Proving Temple's hypothesis for ¹A₁, ³B₂ and ³A₁ in He₂H₂⁴⁺ (R × 5R/4 rectangle, R = 1.5 bohr)

Two electrons move in the continuum around fixed nuclei: He(1), He(2), H(1) and H(2) go round a rectangle, whose side He(1)–He(2) is R and whose side He(2)–H(1) is 5R/4, where R = 1.5. In atomic units Ĥ = h₁ + h₂ + 1/r₁₂, with h = −∇²/2 − 2/r_He(1) − 2/r_He(2) − 1/r_H(1) − 1/r_H(2). Energies omit the nuclear repulsion, 1/1.5 + 4/1.5 + 2·2/1.875 + 2·2/2.401 ≈ 7.133. The point group is C2v, with He(1) at (0, −0.75, −0.63), He(2) at (0, 0.75, −0.63), H(1) at (0, 0.75, 1.25) and H(2) at (0, −0.75, 1.25). In each of the sectors ¹A₁ (totally symmetric), ³B₂ (transforming like y) and ³A₁, the levels are E₀ ≤ E₁ ≤ …, with each multiplet counted once. How much repulsion must a bound on E₁ keep for Temple's inequality to bound E₀?

Bounds are rounded outwards (lower ones and ρ down, upper ones up). Gaps and widths come from the printed numbers, and the gaps are rounded up.

For a normalized ψ of K symmetrized correlated Gaussians, λ = ⟨Ĥ⟩ is an upper bound and r = (Ĥ − λ)ψ is the residual. If λ < ρ ≤ E₁, then (Ĥ − E₀)(Ĥ − ρ) ≥ 0, which gives Temple's E₀ ≥ λ − ‖r‖²/(ρ − λ). Even with half its kinetic energy, h is certified to stay above −7.1. So with T the electrons' kinetic energy and any s > 0, Ĥ + c ≥ (T + s)/2 for c = 14.2 + s/2. Dividing the product by Ĥ + c discounts the residual's short wavelengths, and gives the weighted bound E₀ ≥ λ − μ(ρ + c)/(ρ − λ) for a certified μ ≥ 2⟨r|(T + s)⁻¹|r⟩. Both norms are rounded up far enough to cover the rounding of λ.

The states of h below −0.88 are counted by the eigenvalues above 1 of its Birman–Schwinger kernel. Expanding that in 2024 Sturmians, with a bound on the rest, shows that eigenvalue number 29 is at most 0.967, so there are only 28: 12×a₁ + 7×b₂ + 6×b₁ + 3×a₂. Gaussian orbitals |i⟩ approximate those, and 2×b₁ + 3×b₂ + 5×a₁ + a₂ more, marked °, allow for correlation. Bounds on their residuals prove h ≥ Σ eᵢ|i⟩⟨i| − 0.88(1 − P), where P projects on all 39. These are the main ones used below, with their radius about the centre of charge, their mean inverse distance from each kind of centre (which shows where they sit) and their e:

orbital | √⟨r²⟩ | ⟨1/r_He(1)⟩ | ⟨1/r_H(1)⟩ | e
1a₁ | 1.11 | 1.36 | 0.51 | −4.637
1b₂ | 1.29 | 1.42 | 0.49 | −3.761
2a₁ | 1.53 | 0.62 | 1.00 | −3.121
2b₂ | 1.9 | 0.56 | 0.89 | −2.268
3a₁ | 2.2 | 0.62 | 0.48 | −2.096
4a₁ | 2.1 | 0.62 | 0.49 | −1.935
5a₁ | 2.2 | 0.58 | 0.47 | −1.755
3b₂ | 2.8 | 0.52 | 0.35 | −1.614
6a₁ | 3.0 | 0.40 | 0.46 | −1.527
5b₂ | 3.7 | 0.33 | 0.40 | −1.177
8a₁ | 3.9 | 0.35 | 0.31 | −1.172
14a₁° | 2.7 | 0.63 | 0.65 | −0.561
9b₂° | 2.8 | 0.66 | 0.83 | −0.522

Without repulsion a configuration has its bare energy, the sum of its e. A state with an electron outside P is only known to lie above −4.637 − 0.88 = −5.517, a ceiling on every bound from these orbitals. Bazley's projection restores part of the repulsion: by Cauchy–Schwarz, 1/r₁₂ is at least the operator that is (Q r₁₂ Q)⁻¹ on a set Q of configurations and 0 elsewhere, so that replacement lowers every level. A bound is set either by an eigenvalue of the matrix inside Q or by something left outside. Q starts from the lowest two configurations. Each later step adds the lowest one outside if that holds the bound down, and otherwise the one that gains most at that step. The first few give a certificate: with their bare energies D on a diagonal and a rounded matrix M ≥ Q r₁₂ Q, completing squares in D + M⁻¹ − x leaves as many negative ones as there are eigenvalues below x. That is done with the exact M⁻¹ and shown rounded, without terms under 0.0005, and rounding M and x can leave it a little below the table's row for the same configurations. The conclusions use each table's last row, and not these short certificates. Each table also shows how far below λ the two bounds on E₀ fall with that ρ, rounded up.

¹A₁ has 17·18/2 (a₁⊗a₁) + 10·11/2 (b₂⊗b₂) + 8·9/2 (b₁⊗b₁) + 4·5/2 (a₂⊗a₂) = 254 configurations. With K = 256 (97 s), λ = −8.3339091, ‖r‖² = 0.0774, s = 2, c = 15.2 and μ = 3.42×10⁻⁶.

added to Q | its bare energy | ρ set by | ρ | ρ − λ | Temple gap | weighted gap
nothing |  | 1a₁ 2a₁ | −7.758 | 0.5759091 | 0.135 | 0.0000442
(1a₁)² | −4.637 − 4.637 = −9.274 | 1a₁ 2a₁ | −7.758 | 0.5759091 | 0.135 | 0.0000442
1a₁ 2a₁ | −4.637 − 3.121 = −7.758 | (1b₂)² | −7.522 | 0.8119091 | 0.0954 | 0.0000324
(1b₂)² | −3.761 − 3.761 = −7.522 | Q's matrix | −7.215 | 1.1189091 | 0.0692 | 0.0000245
1a₁ 6a₁ | −4.637 − 1.527 = −6.164 | Q's matrix | −7.207 | 1.1269091 | 0.0687 | 0.0000243
1b₂ 2b₂ | −3.761 − 2.268 = −6.029 | Q's matrix | −7.201 | 1.1329091 | 0.0684 | 0.0000242
(2a₁)² | −3.121 − 3.121 = −6.242 | Q's matrix | −7.195 | 1.1389091 | 0.0680 | 0.0000241
all 254 |  | Q's matrix | −7.155 | 1.1789091 | 0.0657 | 0.0000234

Dropping the repulsion already gives ρ > λ. For the first three, with x = −7.216:

rows of M | rows of M⁻¹, to four decimals | diagonal of D + M⁻¹ − x
1.260  −0.163  −0.349 | 0.8608  0.0795  0.2053 | −1.1972
−0.163  1.868  −0.040 | 0.0795  0.5430  0.0334 | 0.0010
−0.349  −0.040  1.479 | 0.2053  0.0334  0.7255 | 0.4195

The quadratic form is about −1.197(v₁ − 0.066v₂ − 0.171v₃)² + 0.455(v₃ + 0.104v₂)² + 0.0014v₂². Outside Q nothing is below 1a₁ 3a₁ at −6.733, so E₁ ≥ −7.216, against the table's −7.215.

³B₂ has 17·10 (a₁⊗b₂) + 8·4 (b₁⊗a₂) = 202 configurations. With K = 256 (100 s), λ = −7.7624623, ‖r‖² = 0.0763, s = 2, c = 15.2 and μ = 2.70×10⁻⁶.

added to Q | its bare energy | ρ set by | ρ | ρ − λ | Temple gap | weighted gap
nothing |  | 1a₁ 2b₂ | −6.905 | 0.8574623 | 0.0890 | 0.0000262
1a₁ 1b₂ | −4.637 − 3.761 = −8.398 | 1a₁ 2b₂ | −6.905 | 0.8574623 | 0.0890 | 0.0000262
1a₁ 2b₂ | −4.637 − 2.268 = −6.905 | 1b₂ 2a₁ | −6.882 | 0.8804623 | 0.0867 | 0.0000256
1b₂ 2a₁ | −3.761 − 3.121 = −6.882 | Q's matrix | −6.472 | 1.2904623 | 0.0592 | 0.0000183
1a₁ 5b₂ | −4.637 − 1.177 = −5.814 | Q's matrix | −6.467 | 1.2954623 | 0.0589 | 0.0000183
1a₁ 9b₂° | −4.637 − 0.522 = −5.159 | Q's matrix | −6.463 | 1.2994623 | 0.0588 | 0.0000182
2b₂ 3a₁ | −2.268 − 2.096 = −4.364 | Q's matrix | −6.461 | 1.3014623 | 0.0587 | 0.0000182
all 202 |  | Q's matrix | −6.440 | 1.3224623 | 0.0577 | 0.0000179

Dropping the repulsion already gives ρ > λ. For the first three, with x = −6.473:

rows of M | rows of M⁻¹, to four decimals | diagonal of D + M⁻¹ − x
1.733  −0.140  0.088 | 0.5809  0.0344  −0.0218 | −1.3441
−0.140  2.261  −0.163 | 0.0344  0.4468  0.0334 | 0.0148
0.088  −0.163  2.091 | −0.0218  0.0334  0.4818 | 0.0728

The quadratic form is about −1.344(v₁ − 0.026v₂ + 0.016v₃)² + 0.0731(v₃ + 0.449v₂)² + 0.0010v₂². Outside Q nothing is below 1a₁ 3b₂ at −6.251, so E₁ ≥ −6.473, against the table's −6.472.

³A₁ has 17·16/2 (a₁⊗a₁) + 10·9/2 (b₂⊗b₂) + 8·7/2 (b₁⊗b₁) + 4·3/2 (a₂⊗a₂) = 215 configurations. With K = 256 (100 s), λ = −7.2271284, ‖r‖² = 0.0807, s = 5, c = 16.7 and μ = 7.70×10⁻⁶.

added to Q | its bare energy | ρ set by | ρ | ρ − λ | Temple gap | weighted gap
nothing |  | 1a₁ 3a₁ | −6.733 | 0.4941284 | 0.164 | 0.0001554
1a₁ 2a₁ | −4.637 − 3.121 = −7.758 | 1a₁ 3a₁ | −6.733 | 0.4941284 | 0.164 | 0.0001554
1a₁ 3a₁ | −4.637 − 2.096 = −6.733 | 1a₁ 4a₁ | −6.572 | 0.6551284 | 0.124 | 0.0001191
1a₁ 4a₁ | −4.637 − 1.935 = −6.572 | 1a₁ 5a₁ | −6.392 | 0.8351284 | 0.0967 | 0.0000951
1a₁ 5a₁ | −4.637 − 1.755 = −6.392 | Q's matrix | −6.265 | 0.9621284 | 0.0839 | 0.0000836
1a₁ 8a₁ | −4.637 − 1.172 = −5.809 | Q's matrix | −6.255 | 0.9721284 | 0.0831 | 0.0000828
1a₁ 14a₁° | −4.637 − 0.561 = −5.198 | Q's matrix | −6.251 | 0.9761284 | 0.0827 | 0.0000825
all 215 |  | Q's matrix | −6.224 | 1.0031284 | 0.0805 | 0.0000805

Dropping the repulsion already gives ρ > λ. For the first three, with x = −6.266:

rows of M | rows of M⁻¹, to four decimals | diagonal of D + M⁻¹ − x
2.07  −0.23  −0.06 | 0.4893  0.0524  0.0150 | −1.0027
−0.23  2.17  −0.07 | 0.0524  0.4669  0.0163 | −0.0001
−0.06  −0.07  2.20 | 0.0150  0.0163  0.4555 | 0.1495

The quadratic form is about −1.003(v₁ − 0.052v₂ − 0.015v₃)² + 0.150(v₃ + 0.114v₂)² + 0.0007v₂². Outside Q nothing is below 1a₁ 5a₁ at −6.392, so E₁ ≥ −6.392.

Below, E₀ is enclosed by λ and the smallest gap. Separate Ritz calculations bound E₁ from above. The width of E₀'s enclosure is given relative to the ionization energy (the ion's ground energy, from a separate trial function, less this level's upper bound: −4.636 + 8.333 = 3.697 for ¹A₁, −4.636 + 7.762 = 3.126 for ³B₂, −4.636 + 7.227 = 2.591 for ³A₁).

sector | leading configurations of E₀ → E₁ (uncertified) | E₀ | width | E₁ | E₁ − E₀
¹A₁ | (1a₁)² (95%) → 1a₁ 2a₁ (94%) | [−8.3339325, −8.3339091] | 0.00063% | [−7.155, −7.137] | [1.178, 1.197]
³B₂ | 1a₁ 1b₂ (99%) → 1a₁ 2b₂ (79%) | [−7.7624802, −7.7624623] | 0.00057% | [−6.44, −6.431] | [1.322, 1.332]
³A₁ | 1a₁ 2a₁ (98%) → 1a₁ 3a₁ (94%) | [−7.2272089, −7.2271284] | 0.0031% | [−6.224, −6.213] | [1.003, 1.015]

The second Ritz value of ψ's Gaussians, −6.425 in ³B₂ and −6.206 in ³A₁, is above E₁ and would be a false ρ. The lowest triplet is ³B₂, as the same methods give ³A₁ ≥ −7.2272089, ³B₁ ≥ −6.524 and ³A₂ ≥ −5.879.